H in a magnetic field of 1.5 and in a cavity of radius 4, m = −1: a two-sided bound from Temple's inequality, and the terms that raise the lower bound

An electron moves at distance r from a charge 1 fixed at the origin, and at distance ρ from the z axis. A magnetic field of strength 1.5 is parallel to z. In the symmetric gauge, and with spin left out, it adds 1.5²/8 times the squared distance from the axis, and 1.5/2 times the angular momentum about it. A hard wall confines it to r ≤ 4. E is the lowest level with angular momentum −1 about the z axis. In atomic units
  H = −∇²/2 + V, with V = −1/r − 3/4 + 9ρ²/32.
The task is to bound E from both sides, without a basis set. Proved bounds are rounded outwards at each step, starting from unrounded values. The window and the final percentages come from the printed energies, and a number after “at most” is rounded up.

The configurations are 0 ≤ ρ ≤ r ≤ 4. The lowest state is unique and has no nodes beyond those that its symmetry forces, so it is χ times a function of r and ρ, where χ = x − iy. As ∇²χ = 0, ∇²(χf) = χΔf, where Δf = ∇²f + 2∇χ·∇f/χ. Then
  |∇r|² = 1, |∇ρ|² = 1, ∇r·∇ρ = ρ/r, Δr = 4/r, Δρ = 3/ρ.

Let E₁ be the next level among states of this form, or the start of their continuum if there is none. On these states (H − E)(H − E₁) ≥ 0, as no level lies between. For a trial state with mean ⟨H⟩ < E₁ and variance σ² = ⟨H²⟩ − ⟨H⟩², that gives
  ⟨H⟩ − σ²/(E₁ − ⟨H⟩) ≤ E ≤ ⟨H⟩ (Temple's inequality).
E₁ may be replaced by a proved lower bound that is still above ⟨H⟩, but not by a variational estimate, which is too high. So first bound E₁ from below.

Leaving out the wall can only lower each level. Share the kinetic energy between K = −κ∇²/2 − 1/r and L = −η²∇²/2 + 9ρ²/32 − 3/4, with κ + η² = 1.
Take K first. This is hydrogen-like, with levels −1/(2κn²), and among all states with this symmetry there is one with n = 2 below those with n = 3. So its two lowest levels are at least K₀ = −1/(8κ) and K₁ = −1/(18κ).
Now take L. This is an oscillator with frequencies 0.75η across the axis and 0 along it, whose potential is lowest at −0.75. Motion along the axis is free, so the spectrum is continuous from its lowest point. So its two lowest levels are at least L₀ = 1.5η − 0.75 and L₁ = 1.5η − 0.75.
By Weyl's inequality, E₁ is at least K₁ + L₀ and at least K₀ + L₁. Scan η from 0 to 0.95 in steps of 0.05. Some of the results, including the best, are:
  η | K₁ + L₀ | K₀ + L₁
  0 | −0.806 | −0.875
  0.3 | −0.362 | −0.438
  0.6 | 0.063 | −0.046
  0.9 | 0.307 | −0.058
  0.85 | 0.324 | 0.074
The best is η = 0.85, which proves E₁ ≥ 0.324.

So use E₁ ≥ 0.324. Now take ψ = χwP exp(−S), where w = 16 − r² vanishes on the wall. For any function g,
  H(χg exp(−S)) = χ(Wg + ∇S·∇g − Δg/2) exp(−S), with W = V + ΔS/2 − |∇S|²/2.
The variance is the mean square of Hψ/ψ − ⟨H⟩, the deviation of the local energy. Each round shows how much of it lies in a few regions, but chooses its term by scanning a fixed list of 17 terms for P and 3 for S. A constant in a denominator is tried at two values, and the better is used. Terms are ranked by the lower bound that they give. The best term, one of the next four, the one with the lowest ⟨H⟩ and a few drawn at random are shortlisted and optimized more thoroughly, and the best of them is kept. A large variational calculation, which is no part of the proof, is done first to set the regions and the constants, to measure gains and to judge when to stop.
The tables below are only computed. Those of the shortlists use unrounded values, and leave out near-ties with the best. For each state that is kept, P is optimized again after S is rounded, and ⟨H⟩ and σ² are enclosed by quadrature with rigorous error bounds.

Start with S = 1.1r and P = 1.
Then ⟨H⟩ ≈ 0.29611 and σ² ≤ 0.160. Temple's correction is at most 0.160/0.0278 ≤ 5.76, which proves −5.47 ≤ E ≤ 0.2962.

Round 1. Of four regions, which may overlap, those with the most variance are:
  region | probability | share of σ² | mean deviation there
  r < 0.91 | 10% | 38% | 0.49
  ρ < 0.69 | 8% | 40% | 0.42
  ρ > 2.2 | 13% | 31% | 0.52
With all the parameters optimized again for each shortlisted term:
  term | its coefficient | ⟨H⟩ | σ² | lower bound
  1/(3 + r) in P | −2.6 | 0.2775 | 0.0696 | −1.22
  ρ⁴/r² in P | −0.070 | 0.2503 | 0.0660 | −0.645
  ρ² in S | 0.21 | 0.2305 | 0.00587 | 0.168
  r in P | 1.9 | 0.2765 | 0.0639 | −1.07
Keep ρ² in S. Rounded, S = 0.53r + 0.214ρ² and P = 1.
Then ⟨H⟩ ≈ 0.23049 and σ² ≤ 0.00588. Temple's correction is at most 0.00588/0.0935 ≤ 0.0629, which proves 0.1675 ≤ E ≤ 0.2305.

Round 2. Of four regions, which may overlap, those with the most variance are:
  region | probability | share of σ² | mean deviation there
  r > 2.6 | 8% | 86% | −0.04
  ρ < 0.69 | 8% | 4% | 0.036
  ρ > 2.2 | 7% | 82% | −0.01
With all the parameters optimized again for each shortlisted term:
  term | its coefficient | ⟨H⟩ | σ² | lower bound
  ρ⁴/r² in P | no gain (meaning under about 1% of what is left to gain)
  rρ⁴ in P | 0.00077 | 0.2303 | 0.00419 | 0.186
  ρ⁴/r³ in P | no gain
  1/(5 + r²) in P | 5.7 | 0.2302 | 0.00474 | 0.180
  r² in S | −0.0071 | 0.2304 | 0.00581 | 0.168
  r² − ρ² in S | −0.0071 | 0.2304 | 0.00581 | 0.168
Keep rρ⁴ in P, although 1/(5 + r²) in P gives a lower ⟨H⟩. Rounded, S = 0.5r + 0.23ρ² and P = 1 + 0.0007rρ⁴.
Then ⟨H⟩ ≈ 0.23036 and σ² ≤ 0.00426. Temple's correction is at most 0.00426/0.0936 ≤ 0.0456, which proves 0.1847 ≤ E ≤ 0.2304.

Round 3. Of four regions, which may overlap, those with the most variance are:
  region | probability | share of σ² | mean deviation there
  r > 2.6 | 9% | 77% | 0.02
  ρ < 0.69 | 8% | 3% | 0.036
  ρ > 2.2 | 8% | 73% | 0.05
With all the parameters optimized again for each shortlisted term:
  term | its coefficient | ⟨H⟩ | σ² | lower bound
  ρ⁴/r² in P | −0.020 | 0.23041 | 0.00396 | 0.1881
  ρ² in P | −0.083 | 0.22995 | 0.00190 | 0.2098
  ρ⁴ in P | −0.013 | 0.22986 | 0.00140 | 0.2149
  ρ⁴/(3 + r)² in P | −0.25 | 0.22996 | 0.00182 | 0.2106
  ρ²/(1 + r) in P | 0.16 | 0.23007 | 0.00349 | 0.1929
  1/(1 + r) in P | −0.10 | 0.23022 | 0.00404 | 0.1871
Keep ρ⁴ in P. Rounded, S = 0.53r + 0.193ρ² and P = 1 + 0.0036rρ⁴ − 0.0126ρ⁴.
Then ⟨H⟩ ≈ 0.22986 and σ² ≤ 0.00142. Temple's correction is at most 0.00142/0.0941 ≤ 0.0151, which proves 0.2147 ≤ E ≤ 0.2299.

Round 4. Of four regions, which may overlap, those with the most variance are:
  region | probability | share of σ² | mean deviation there
  r > 2.6 | 9% | 66% | within ±0.005
  ρ < 0.69 | 8% | 6% | −0.007
  ρ > 2.2 | 8% | 58% | −0.02
With all the parameters optimized again for each shortlisted term:
  term | its coefficient | ⟨H⟩ | σ² | lower bound
  ρ⁴/(3 + r)² in P | 0.45 | 0.22978 | 0.00115 | 0.2176
  ρ²/r in P | 0.0075 | 0.22984 | 0.00139 | 0.2151
  1/(5 + r²) in P | 2.9 | 0.22978 | 9.88×10⁻⁴ | 0.2193
  ρ⁶/r⁴ in P | 0.011 | 0.22977 | 0.00118 | 0.2172
  ρ⁴/r in P | 0.025 | 0.22977 | 0.00117 | 0.2173
Keep 1/(5 + r²) in P, although ρ⁶/r⁴ in P gives a lower ⟨H⟩. Rounded, S = 0.44r + 0.19ρ² and P = 1 + 0.004rρ⁴ − 0.0144ρ⁴ + 2.8/(5 + r²).
Then ⟨H⟩ ≈ 0.22977 and σ² ≤ 0.00101. Temple's correction is at most 0.00101/0.0942 ≤ 0.0108, which proves 0.2189 ≤ E ≤ 0.2298.

Round 5. Of four regions, which may overlap, those with the most variance are:
  region | probability | share of σ² | mean deviation there
  r > 2.6 | 8% | 66% | 0.002
  ρ < 0.69 | 8% | 12% | −0.008
  ρ > 2.2 | 8% | 60% | −0.020
With all the parameters optimized again for each shortlisted term:
  term | its coefficient | ⟨H⟩ | σ² | lower bound
  1/(1 + r) in P | 11 | 0.22970 | 4.96×10⁻⁴ | 0.2244
  r² in P | no gain
  r² in S | −0.0070 | 0.22978 | 9.37×10⁻⁴ | 0.2198
  r² − ρ² in P | no gain
  ρ⁶/r⁴ in P | 0.013 | 0.22973 | 8.16×10⁻⁴ | 0.2211
  ρ²/r in P | −0.015 | 0.22978 | 9.72×10⁻⁴ | 0.2195
Keep 1/(1 + r) in P. Rounded, S = 0.17r + 0.2ρ² and P = 1 + 0.023rρ⁴ − 0.0774ρ⁴ + 62/(5 + r²) + 10/(1 + r).
Then ⟨H⟩ ≈ 0.229696 and σ² ≤ 5.11×10⁻⁴. Temple's correction is at most 5.11×10⁻⁴/0.0943 ≤ 0.00542, which proves 0.22427 ≤ E ≤ 0.22970.
Only five rounds were planned, so stop here.

The window is 0.0054 wide. The large variational calculation gives E ≈ 0.22964 and E₁ ≤ 1.159 (computed). So 99% of the window lies below E, and a better bound on E₁ could cut Temple's correction by at most 90%.